Ising model on the breathing kagome lattice, with J₁, J₂, J₃, J₄ and J₄′

The infinite breathing kagome lattice has sites (0,0), (2,0), (0,2), repeated with periods (5,0) and (0,5), with metric R² = x² + xy + y². Each site has a spin σ = ±1, and H = Σ J σᵢσⱼ, counting each pair once, with couplings labelled by symmetry class.

class | R² | example | pairs per site
1 | 4 | (0,0) to (2,0) | 1
2 | 9 | (−3,0) to (0,0) | 1
3 | 19 | (−3,0) to (0,2) | 2
4 | 25 | (0,0) to (5,0) | 2
4′ | 25 | (0,2) to (5,2) | 1

Bound the ground-state energy per site, E₀, for (J₁, J₂, J₃, J₄, J₄′) = (10, 1, 3, 1, −1), (10, 4, 2, 1, 2), (10, 3, 3, 2, 3), (20, −9, −4, −2, −3) and (3, −1, −1, 1, −1).

With spatial averages C = ⟨σᵢσⱼ⟩, the energy per site is E = J₁C₁ + J₂C₂ + 2J₃C₃ + 2J₄C₄ + J₄′C₄′. An inequality that holds in every state of a small cluster can be averaged over all the cluster's symmetry images. That makes it a linear constraint on these moments in any configuration, periodic or not. Below, a, b, c, … are the values on a cluster's sites, in order, and brackets give the classes of their pairs. Each step adds a constraint that the last optimum violates, and minimizes E again. The steps were picked from a wider search, with the final certificate known.

For (10, 1, 3, 1, −1), E = 10C₁ + C₂ + 6C₃ + 2C₄ − C₄′. Term by term, E ≥ −20 at the moments (C₁, C₂, C₃, C₄, C₄′) = (−1, −1, −1, −1, 1).
On the equilateral triangle a (0,0), b (2,0), c (0,2) [all pairs in class 1], ⟨(a+b+c)²⟩ = 3 + 6C₁ ≥ 1, as the sum is odd, so L₁ = 1 + 3C₁ ≥ 0. It was −2 at the last optimum; now linear programming gives E ≥ −40/3 at (−1/3, −1, −1, −1, 1).
On the equilateral triangle a (5,0), b (0,2), c (2,5) [all pairs in class 3], (a+b+c)² ≥ 1 gives L₂ = 1 + 3C₃ ≥ 0. It was −2; now E ≥ −28/3 at (−1/3, −1, −1/3, −1, 1).
On (0,0), (5,0), (0,2) [ac in class 1; bc in 3; ab in 4], (a+b+c)² ≥ 1 gives L₃ = 1 + C₁ + C₃ + C₄ ≥ 0. It was −2/3; now E ≥ −8 at (−1/3, −1, −1/3, −1/3, 1).
On (−3,0), (0,0), (2,0) [bc in 1; ab in 2; ac in 4], (a+b+c)² ≥ 1 gives L₄ = 1 + C₁ + C₂ + C₄ ≥ 0. It was −2/3; now E ≥ −22/3 at (−1/3, −1/3, −1/3, −1/3, 1).
On a (0,−3), b (−3,0), c (0,0), d (2,0), e (0,2) [cd, ce, de in 1; ab, ac, bc in 2; ad, be in 3; ae, bd in 4], ⟨(a+b+c+d+e)²⟩ = 5 + 6C₁ + 6C₂ + 4C₃ + 4C₄ ≥ 1, so L₅ = 2 + 3C₁ + 3C₂ + 2C₃ + 2C₄ ≥ 0. It was −4/3; now E ≥ −62/9 at (−1/3, 1/9, −1/3, −1/3, 1).
On (2,0), (5,0), (0,5) [ab in 2; ac in 3; bc in 4′], (a−b+c)² ≥ 1 gives L₆ = 1 − C₂ + C₃ − C₄′ ≥ 0. It was −4/9; now E ≥ −58/9 at (−1/3, 1/9, −1/3, −1/3, 5/9).
The certificate is E + 58/9 = (22/9)L₁ + L₂ + (2/3)L₃ + (2/3)L₅ + L₆, in which no term is negative. From above, a search of periodic cells suggests σ = −1 only where x − y ≡ 0, 2, 7, 10, 13, 18, 20, 23, 27 mod 30 (18-site cell). Per cell 12 of 18, 8 of 18, 24 of 36, 24 of 36 and 4 of 18 pairs are antiparallel, which matches the optimum, so E₀ = −58/9.
Relative to the ordering energy (a uniformly random configuration’s energy minus this one’s), 58/9, the gap went 210%, 107%, 45%, 24%, 14%, 6.9%, 0, and dropping one constraint reopens it to 76% (L₁), 31% (L₂), 6.9% (L₃), 14% (L₅) or 6.9% (L₆). For general couplings the multipliers are (3J₁ − J₂ − 6J₄ + J₄′)/9 on L₁, (2J₃ − 2J₄ + J₄′)/3 on L₂, (6J₄ + 2J₄′ − 2J₂)/3 on L₃, (J₂ − J₄′)/3 on L₅ and −J₄′ on L₆. Varying J₄ alone, the proof holds for 2/3 ≤ J₄ ≤ 5/2. Below 2/3 the structure is beaten by σ = −1 only where 2x + y ≡ 0, 2, 5 mod 10 (6-site cell), with moments (−1/3, −1/3, −1/3, 1/3, 1).

For (10, 4, 2, 1, 2), E = 10C₁ + 4C₂ + 4C₃ + 2C₄ + 2C₄′. With L₁ to L₆, E ≥ −70/9 at (−1/3, −7/9, −1/3, 1, −1).
On (0,−3), (−3,0), (0,0) [all pairs in class 2], (a+b+c)² ≥ 1 gives L₇ = 1 + 3C₂ ≥ 0. It was −4/3; now E ≥ −22/3 at (−1/3, −1/3, −1/3, 1/3, −1).
On (0,0), (−5,2), (0,2) [ac in 1; ab in 3; bc in 4′], (a+b+c)² ≥ 1 gives L₈ = 1 + C₁ + C₃ + C₄′ ≥ 0. It was −2/3; now E ≥ −6 at (−1/3, −1/3, −1/3, 1/3, −1/3).
On a (2,0), b (5,0), c (0,2), d (5,2), e (0,5) [ac, bd in 1; ab, ce in 2; ad, ae, bc, de in 3; be, cd in 4′], ⟨(a+b+c+d+e)²⟩ = 5 + 4C₁ + 4C₂ + 8C₃ + 4C₄′ ≥ 1, so L₉ = 1 + C₁ + C₂ + 2C₃ + C₄′ ≥ 0. It was −2/3, but (−1/3, −1/3, 1/3, −1/3, −1) still reaches −6.
On (0,0), (5,0), (0,5) [ab, ac in 4; bc in 4′], (a+b+c)² ≥ 1 gives L₁₀ = 1 + 2C₄ + C₄′ ≥ 0. It was −2/3; now E ≥ −17/3 at (−1/3, −1/3, 1/6, −1/6, −2/3).
On a (0,−3), b (−3,0), c (0,0), d (−5,2), e (0,2) [bd, ce in 1; ab, ac, bc in 2; be, cd in 3; ad, ae in 4; de in 4′], ⟨(a+b+c+d+e)²⟩ = 5 + 4C₁ + 6C₂ + 4C₃ + 4C₄ + 2C₄′ ≥ 1, so L₁₁ = 2 + 2C₁ + 3C₂ + 2C₃ + 2C₄ + C₄′ ≥ 0. It was −1/3; now E ≥ −16/3 at (−1/3, −1/3, 0, 0, −1/3).
The certificate is E + 16/3 = (7/3)L₁ + L₉ + L₁₁. Take σ = −1 only at (0,−3), (0,0), (5,0), (0,2), (−3,5), (2,5), with periods (10,0), (0,10) (12-site cell). Per cell 8 of 12, 8 of 12, 8 of 24, 12 of 24 and 12 of 12 pairs are antiparallel, and the moments are (−1/3, −1/3, 1/3, 0, −1), so E₀ = −16/3.
Relative to the ordering energy, 16/3, the gap went 46%, 38%, 13%, 13%, 6.3%, 0, and dropping one constraint reopens it to 75% (L₁), 13% (L₉) or 6.3% (L₁₁). The simpler choice of σ = −1 only where 2x + y ≡ 0, 7, 9 mod 10 (6-site cell) has moments (−1/3, −1/3, 1/3, −1/3, −1/3), so the certificate's nonzero term is L₉ = 2/3, and it lies 2/3 above the lower bound.

For (10, 3, 3, 2, 3), E = 10C₁ + 3C₂ + 6C₃ + 4C₄ + 3C₄′. With L₁ to L₁₁, E ≥ −62/9 at (−1/3, 1/9, −5/18, −7/18, −2/9).
On a (0,0), b (2,0), c (5,0), d (0,2), e (0,5) [ab, ad, bd in 1; bc, de in 2; be, cd in 3; ac, ae in 4; ce in 4′], ⟨(a+b+c+d+e)²⟩ = 5 + 6C₁ + 4C₂ + 4C₃ + 4C₄ + 2C₄′ ≥ 1, so L₁₂ = 2 + 3C₁ + 2C₂ + 2C₃ + 2C₄ + C₄′ ≥ 0. It was −1/3; now E ≥ −20/3 at (−1/3, 1/3, −1/3, −1/3, −1/3).
The certificate is E + 20/3 = 2L₁ + (2/3)L₂ + L₉ + L₁₀ + L₁₂. Take σ = −1 only where x − y ≡ 0, 2, 5, 8, 13, 17 mod 20 (12-site cell). Per cell 8 of 12, 4 of 12, 16 of 24, 16 of 24 and 8 of 12 pairs are antiparallel, which matches the optimum, so E₀ = −20/3.
Relative to the ordering energy, 20/3, the gap went 3.3%, 0, and dropping one constraint reopens it to 30% (L₁) or 3.3% (L₁₂). Dropping just L₂, L₉ or L₁₀ costs nothing. For general couplings the multipliers are (2J₁ − 3J₂ − J₄ + J₄′)/6 on L₁, (2J₃ + J₄ − J₂ − J₄′)/3 on L₂, J₄′ − J₄ on L₉, (J₄ + J₄′ − J₂)/2 on L₁₀ and (J₂ + J₄ − J₄′)/2 on L₁₂. Varying J₃ alone, the proof holds for J₃ ≥ 2. Below 2 the structure is beaten by σ = −1 only at (0,−3), (0,0), (5,0), (0,2), (−3,5), (2,5), with periods (10,0), (0,10) (12-site cell), with moments (−1/3, −1/3, 1/3, 0, −1).

For (20, −9, −4, −2, −3), E = 20C₁ − 9C₂ − 8C₃ − 4C₄ − 3C₄′. With L₁ to L₁₂, E ≥ −92/3 at (−1/3, 1, 1, 1, 1).
On (−3,0), (0,0), (0,2) [bc in 1; ab in 2; ac in 3], (b+c−a)² ≥ 1 gives L₁₃ = 1 + C₁ − C₂ − C₃ ≥ 0. It was −4/3; now E ≥ −58/3 at (−1/3, 1/3, 1/3, 1, 1).
On the sites of L₄, (b+c−a)² ≥ 1 gives L₁₄ = 1 + C₁ − C₂ − C₄ ≥ 0. It was −2/3; now E ≥ −56/3 at (−1/3, −1/3, 1, 1, 1).
On the sites of L₈, (a−b+c)² ≥ 1 gives L₁₅ = 1 + C₁ − C₃ − C₄′ ≥ 0. It was −4/3; now E ≥ −44/3 at (−1/3, 5/9, 1/9, 1/9, 5/9).
On (2,−5), (−5,0), (0,2) [all pairs in a further class 5, with R² = 39], (a+b+c)² ≥ 1 gives 1 + 3C₅ ≥ 0. On a (0,0), b (2,0), c (5,0), d (0,2), e (5,2) [ab, ad, bd, ce in 1; bc in 2; be, cd in 3; ac in 4; de in 4′; ae in 5], ⟨(a+b−c+d−e)²⟩ = 5 + 8C₁ − 2C₂ − 4C₃ − 2C₄ − 2C₄′ − 2C₅ ≥ 1, so 2 + 4C₁ − C₂ − 2C₃ − C₄ − C₄′ − C₅ ≥ 0. Adding these two with weights 1 and 3 cancels C₅ and leaves L₁₆ = 7 + 12C₁ − 3C₂ − 6C₃ − 3C₄ − 3C₄′ ≥ 0. It was −4/3; now E ≥ −41/3 at (−1/3, 2/3, 0, 0, 1/3).
The certificate is E + 41/3 = (5/3)L₁ + (3/4)L₆ + (17/4)L₁₃ + (7/4)L₁₄ + (3/4)L₁₆. Take σ = −1 only where 3x − y ≡ 0, 1, 3, 5, 8, 13, 16, 20, 25, 28, 31, 36 mod 40 (24-site cell). Per cell 16 of 24, 4 of 24, 24 of 48, 24 of 48 and 8 of 24 pairs are antiparallel, which matches the optimum, so E₀ = −41/3.
Relative to the ordering energy, 41/3, the gap went 124%, 41%, 37%, 7.3%, 0, and dropping one constraint reopens it to 8.4% (L₁), 7.3% (L₆), 17% (L₁₃), 17% (L₁₄) or 7.3% (L₁₆). As C₄′ = 1/3 + (1/3)L₁ − (1/2)L₆ + (1/2)L₁₃ + (1/2)L₁₄ − (1/6)L₁₆, any configuration within ε of E₀ has 1/3 − (2/3)ε ≤ C₄′ ≤ 1/3 + (2/7)ε.

For (3, −1, −1, 1, −1), E = 3C₁ − C₂ − 2C₃ + 2C₄ − C₄′. With L₁ to L₁₆, E ≥ −35/9 at (−1/3, 5/9, 1/9, −7/9, 5/9).
On (0,−3), (−5,0), (0,0) [ac in 2; ab in 3; bc in 4], (b+c−a)² ≥ 1 gives L₁₇ = 1 − C₂ − C₃ + C₄ ≥ 0. It was −4/9; now E ≥ −31/9 at (−1/3, 1/9, 1/9, −7/9, 5/9).
On a (0,0), b (2,0), c (5,0), d (0,2), e (5,2), f (0,5), add these lines, whose means follow the arrows:
  ab + ad + bd + ce → 4C₁
  df → C₂
  bf − (be + ef) → −C₃
  ac + af → 2C₄
  −de → −C₄′
Over 2⁶ states the least sum is −3, so L₁₈ = 3 + 4C₁ + C₂ − C₃ + 2C₄ − C₄′ ≥ 0. It was −4/9; now E ≥ −10/3 at (−1/3, 1/3, 0, −2/3, 2/3).
The certificate is E + 10/3 = (1/3)L₁ + (1/4)L₃ + (3/4)L₁₅ + (5/4)L₁₇ + (1/4)L₁₈. Take σ = −1 only at (0,0), (0,2), (5,2), (2,5), (5,5), with periods (10,0), (0,10) (12-site cell). Per cell 8 of 12, 4 of 12, 12 of 24, 20 of 24 and 2 of 12 pairs are antiparallel, which matches the optimum, so E₀ = −10/3.
Relative to the ordering energy, 10/3, the gap went 17%, 3.3%, 0, and dropping one constraint reopens it to 4.0% (L₁), 5.6% (L₁₅), 17% (L₁₇) or 3.3% (L₁₈). Dropping just L₃ costs nothing. As C₂ = 1/3 − (1/3)L₁ − (1/2)L₃ − (1/2)L₁₅ − (1/2)L₁₇ + (1/2)L₁₈, any configuration within ε of E₀ has 1/3 − 2ε ≤ C₂ ≤ 1/3 + 2ε.

The searches whose results were kept took 0.7 s.